The low levels of He₄H₂⁹⁺ as a piece of the face-centred cubic lattice

Nuclei 1–6, of charges 2, 2, 1, 1, 2, 2, are fixed at (0,1,1), (1,0,1), (1,1,0), (2,2,0), (2,3,1) and (3,2,1), in units of 1.2/√2. An electron in ℝ³, at distances r₁, …, r₆ from them, has H = −½Δ − 2/r₁ − 2/r₂ − 1/r₃ − 1/r₄ − 2/r₅ − 2/r₆ in atomic units. Which levels lie below −4.205, and in what order?

Bounds are rounded outwards (lower ones down, upper ones up). Gaps come from the printed bounds.

The point group C₂v makes the sites within {1,2,5,6} and {3,4} equivalent. Its 4 symmetry sectors are named here by a function that belongs to each, about the centroid, (s) being the invariant one. The second level of (s) is called 2(s). One s orbital on each of the 6 sites spans 2×(s), 2×(x+y), (x−y) and (x²−y²), and the 18 p orbitals span 5×(s), 5×(x+y), 4×(x−y) and 4×(x²−y²).

The table gives the distances Rᵢⱼ and, from their unrounded values, the potential of the other charges Zⱼ and ⟨H⟩ (rounded up) in each nucleus's own 1s orbital.
site | to 1 | to 2 | to 3 | to 4 | to 5 | to 6 | Σ Zⱼ/Rᵢⱼ | 1s energy
1 | 0 | 1.2 | 1.2 | 2.08 | 2.4 | 2.68 | 4.56 | −6.48
3 | 1.2 | 1.2 | 0 | 1.2 | 2.08 | 2.08 | 6.09 | −5.66

By Birman–Schwinger, the levels below −(2.9)²/2 are as many as the eigenvalues above 2.9 of Σ ZᵢPᵢₙ/n, where Zᵢ is site i's charge and Pᵢₙ projects on its shell n of Sturmians (hydrogen orbitals with exponent 2.9) in the inner product of −½Δ + 4.205. Past shell N, replacing 1/n by 0 can only lower that count, and by 1/(N+1) only raise it. The larger count is finite once 10/(N+1) < 2.9, from N = 3 on. Interval arithmetic gives these numbers of levels in each sector, and of states in all:
N | (s) | (x+y) | (x−y) | (x²−y²) | states | time
2 | ≥1 | ≥0 | ≥0 | ≥0 | ≥1 | 4 ms
3 | 1–6 | 1–6 | 0–4 | 0–4 | 2–20 | 10 ms
4 | 2–3 | 1–3 | 1–2 | 0–1 | 4–9 | 20 ms
6 | 3 | 1–2 | 1 | 1 | 6–7 | 50 ms
8 | 3 | 2 | 1 | 1 | 7 | 0.2 s
So exactly 7 states, not counting spin, lie below −4.205.

Moving the exponent from 2.9 until a count changes encloses each level E.
level | N=4 (80 ms) | N=8 (0.4 s) | N=12 (3.9 s) | functions | last gap/(−E)
1(s) | [−7.91, −6.47] | [−7.41, −7.29] | [−7.377, −7.341] | 1014 | 0.5%
2(s) | [−6.01, −4.43] | [−5.56, −5.42] | [−5.524, −5.490] | 1014 | 0.6%
3(s) | [−5.01, −3.55] | [−4.77, −4.72] | [−4.7596, −4.7497] | 1014 | 0.2%
1(x+y) | [−7.75, −5.51] | [−7.10, −6.92] | [−7.051, −6.998] | 1014 | 0.8%
2(x+y) | [−5.04, −2.94] | [−4.50, −4.39] | [−4.474, −4.452] | 1014 | 0.5%
1(x−y) | [−6.82, −4.57] | [−5.84, −5.56] | [−5.762, −5.691] | 936 | 1%
1(x²−y²) | [−6.75, −3.62] | [−5.62, −5.24] | [−5.522, −5.423] | 936 | 2%
Of 17 pairs of levels in different sectors, these columns order 2, 14 and 16. N = 12 proves 1(s) < 1(x+y) < 1(x−y) < (2(s), 1(x²−y²), overlapping) < 3(s) < 2(x+y).

The counts are also what Lehmann's method needs. If (H−λ)(H+4.205) is negative on the span of m independent trial functions of a sector, the top m of its counted levels lie above λ. With Ritz's upper bounds, even-tempered s, p, d and f Gaussians of that symmetry give
1(s) in [−7.363223, −7.363180], 2(s) in [−5.51029, −5.51014] and 3(s) in [−4.7578, −4.7560] (259 functions, 9.1 s);
1(x²−y²) in [−5.483811, −5.483738] (197 functions, 7.6 s).
Taking the better of each pair of bounds, 1(s) < 1(x+y) < 1(x−y) < 2(s) < 1(x²−y²) < 3(s) < 2(x+y).

The first excitation, to 1(x+y), costs between 0.312 and 0.366.

With all lengths times 2, N = 12 gives 1(s) in [−4.54, −4.33], 1(x+y) in [−4.53, −4.31], 1(x−y) in [−4.31, −4.01], 2(s) in [−3.609, −3.554], 1(x²−y²) in [−4.3, −4.0], 3(s) in [−3.023, −3.006] and 2(x+y) in [−3.297, −3.227]. So on the way 2(s) crosses 1(x²−y²) and 3(s) crosses 2(x+y).